Relaxation rate of a facilitated spin chain with a softened constraint

In equilibrium the sites of an infinite chain independently hold 0 or 1, with probabilities 2/3 and 1/3. Site i is redrawn at rate 1 if at least one of the sets {i + 3}, {i − 1, i + 1} and {i + 1, i + 2} holds only 1's, and at rate 1/10 otherwise. Bound the generator's gap Δ.

All bounds are rounded outwards (lower ones down, upper ones up). The percentage width comes from the printed bounds.

Minus the generator is H = Σhᵢ, where hᵢ = g(1 − average over site i), and the rate g depends on the context, which is written with a dot for that site. Comparison with independent sites gives Δ ≥ 1/10.

On 2 free sites (in parentheses) between fixed ones, the slowest blocks of H are
0(00,01,10,11)000: [[2,−1,−1,0], [−2,3,0,−1], [−2,0,3,−1], [0,−2,−2,4]]/30, eigenvalues 0, 1/10 (×2), 1/5
0(00,01,10,11)001 (and 2 more with this spectrum): [[11,−10,−1,0], [−20,21,0,−1], [−2,0,12,−10], [0,−2,−20,22]]/30, eigenvalues 0, 1/10, 1, 11/10
0(00,01,10,11)100 (and 1 more with this spectrum): [[2,−1,−1,0], [−2,12,0,−10], [−2,0,12,−10], [0,−20,−20,40]]/30, characteristic polynomial x(5x − 2)(5x² − 9x + 1), eigenvalues 0, (9 − √61)/10, 2/5, (9 + √61)/10
0(00,01,10,11)101 (and 2 more with this spectrum): [[11,−10,−1,0], [−20,30,0,−10], [−2,0,12,−10], [0,−20,−20,40]]/30, characteristic polynomial x(x − 1)(10x² − 21x + 5), eigenvalues 0, (21 − √241)/20, 1, (21 + √241)/20
1(00,01,10,11)000: [[2,−1,−1,0], [−2,12,0,−10], [−2,0,3,−1], [0,−20,−2,22]]/30, characteristic polynomial x(10x − 1)(50x² − 60x + 7), eigenvalues 0, 1/10, (6 − √22)/10, (6 + √22)/10

On 3 free sites, the slowest blocks of H are
0(000,001,010,011,100,101,110,111)000: [[3,−1,−1,0,−1,0,0,0], [−2,4,0,−1,0,−1,0,0], [−2,0,4,−1,0,0,−1,0], [0,−2,−2,14,0,0,0,−10], [−2,0,0,0,4,−1,−1,0], [0,−2,0,0,−2,14,0,−10], [0,0,−2,0,−2,0,5,−1], [0,0,0,−20,0,−20,−2,42]]/30, characteristic polynomial x(10x − 1)(5x − 1)(50x² − 30x + 3)(500x³ − 1050x² + 320x − 23), eigenvalues 0, 1/10, 0.109, (3 − √3)/10, 1/5, …
0(000,001,010,011,100,101,110,111)010: [[12,−1,−10,0,−1,0,0,0], [−2,13,0,−10,0,−1,0,0], [−20,0,22,−1,0,0,−1,0], [0,−20,−2,32,0,0,0,−10], [−2,0,0,0,13,−1,−10,0], [0,−2,0,0,−2,14,0,−10], [0,0,−2,0,−20,0,23,−1], [0,0,0,−20,0,−20,−2,42]]/30, characteristic polynomial x(10x − 1)(x − 1)(10x − 11)(2500x⁴ − 8750x³ + 9050x² − 2865x + 232), eigenvalues 0, 1/10, 0.124, 0.350, 1, …

Upper bounds. A test function Σₓe^(ikx)uₓ gives Δ ≤ f/S, its Dirichlet form over its variance, per site. Below, [w] is 1 where the string w occurs and 0 elsewhere. For u = [000000] at k = 0, f sums probability × rate × |change|² over one direction of each move that contributes: 00000(1→0)00000 0.00578 × 1/15 × 36; 00000(1→0)00001 0.00289 × 1/15 × 25; 00000(1→0)0001 256/59049 × 1/15 × 16; 00000(1→0)001 128/19683 × 2/3 × 9; 00000(1→0)010 128/19683 × 1/15 × 4; 00000(1→0)011 64/19683 × 2/3 × 4; 00000(1→0)100 128/19683 × 1/15 × 1; 00000(1→0)101 64/19683 × 2/3 × 1; 00000(1→0)11 32/6561 × 2/3 × 1; 10000(1→0)00000 0.00289 × 1/15 × 25; 10000(1→0)00001 0.00145 × 1/15 × 16; 10000(1→0)0001 128/59049 × 1/15 × 9; 10000(1→0)001 64/19683 × 2/3 × 4; 10000(1→0)010 64/19683 × 1/15 × 1; 10000(1→0)011 32/19683 × 2/3 × 1; 1000(1→0)00000 256/59049 × 1/15 × 16; 1000(1→0)00001 128/59049 × 1/15 × 9; 1000(1→0)0001 64/19683 × 1/15 × 4; 1000(1→0)001 32/6561 × 2/3 × 1; 100(1→0)00000 128/19683 × 1/15 × 9; 100(1→0)00001 64/19683 × 1/15 × 4; 100(1→0)0001 32/6561 × 1/15 × 1; 10(1→0)00000 64/6561 × 1/15 × 4; 10(1→0)00001 32/6561 × 1/15 × 1; 1(1→0)00000 32/2187 × 1/15 × 1. S is the Fourier sum of the covariances at all distances, and both come from unrounded values. The best few distinct bounds from each length of string, with k the best multiple of π/2 or π/3 for each u:
u | mean | covariance at distance 0, 1, … | k | S | f | Δ ≤
[0] | 2/3 | 2/9 | 0 | 2/9 | 46/405 | 23/45
[00] | 4/9 | 20/81, 8/81 | 0 | 4/9 | 28/135 | 7/15
[10] | 2/9 | 14/81, −4/81 | π | 22/81 | 58/405 | 29/55
[000] | 8/27 | 152/729, 80/729, 32/729 | 0 | 376/729 | 968/3645 | 121/235
[100] | 4/27 | 92/729, −16/729, −16/729 | π/2 | 124/729 | 364/3645 | 91/155
[0000] | 16/81 | 1040/6561, 608/6561, 320/6561, 128/6561 | 0 | 3152/6561 | 0.202 | 0.421
[00000] | 32/243 | 0.114, 0.0704, 0.0412, 0.0217, … | 0 | 7840/19683 | 45248/295245 | 202/525
[000000] | 64/729 | 0.0801, 0.0508, 0.0313, 0.0183, … | 0 | 0.3079 | 0.1153 | 0.375
Optimizing u on 2, 3, 7, 9 sites (2, 4, 64, 256 parameters, 0.6 s) gives Δ ≤ 0.458, 0.450, 0.223, 0.218 at k = 0.

Lower bounds. Let εₘ be the least nonzero level of m consecutive terms with the worst fixed boundary. Terms more than 3 apart commute, so their products are ≥ 0, and ‖h‖ ≤ 1. Squaring the block and adding its translates, as Knabe did, then gives Δ ≥ (mεₘ − 3²)/(m − 3), which no length below makes positive. More flexibly, a semidefinite program makes Σᵢⱼhᵢhⱼ/(m − |i − j|) − γΣhᵢ/m + Y⊗1 − 1⊗Y ≥ 0 on the block, where Y acts on the excited states of m − 1 terms, within each class of strings that they connect. Over all translates Y cancels and only distant products are missing, so H² ≥ γH and Δ ≥ γ.
m | largest matrix | εₘ ≥ | that boundary | unknowns in Y | γ | seconds
4 | 16 | 1/10 | 0…000 | 448 | fails (≈ −0.015) | 0.1
5 | 32 | 1/10 | 0…000 | 1920 | 0.0463 | 2
6 | 64 | 1/10 | 0…000 | 7936 | 0.0947 | 81
7 | 128 | 0.099999 | 0…000 | – | not run | 0.08
8 | 256 | 0.099999 | 0…000 | – | not run | 0.4

What mattered at m = 5. Each version of that inequality is limited by a worst block state (uncertified), whose products at distance 0, 1, … add up to about the best γ, in units of its energy. With Y = 0 it has 61, 10, 2, 24, 3% of its energy on successive terms, whereas Y forces equal shares.
version | % of its energy in the leading contexts | products by distance | γ
Y = 0 | 0·001: 34, 0·000: 18, 0·101: 16, 0·011: 8, the rest: 24 | 0.713, −0.025, ≈0, −0.983, 0.005 | none
no products beyond distance 3 | 0·000: 27, 0·001: 22, 0·100: 7, 0·010: 7, the rest: 37 | 0.5407, −0.0224, −0.0100, −0.4965 | 0.0117
full | 0·000: 28, 0·001: 23, 0·100: 7, 1·000: 7, the rest: 35 | 0.5403, −0.0198, −0.0028, −0.4936, 0.0223 | 0.0463

So 1/10 ≤ Δ ≤ 0.218, a width of 54% of the upper bound.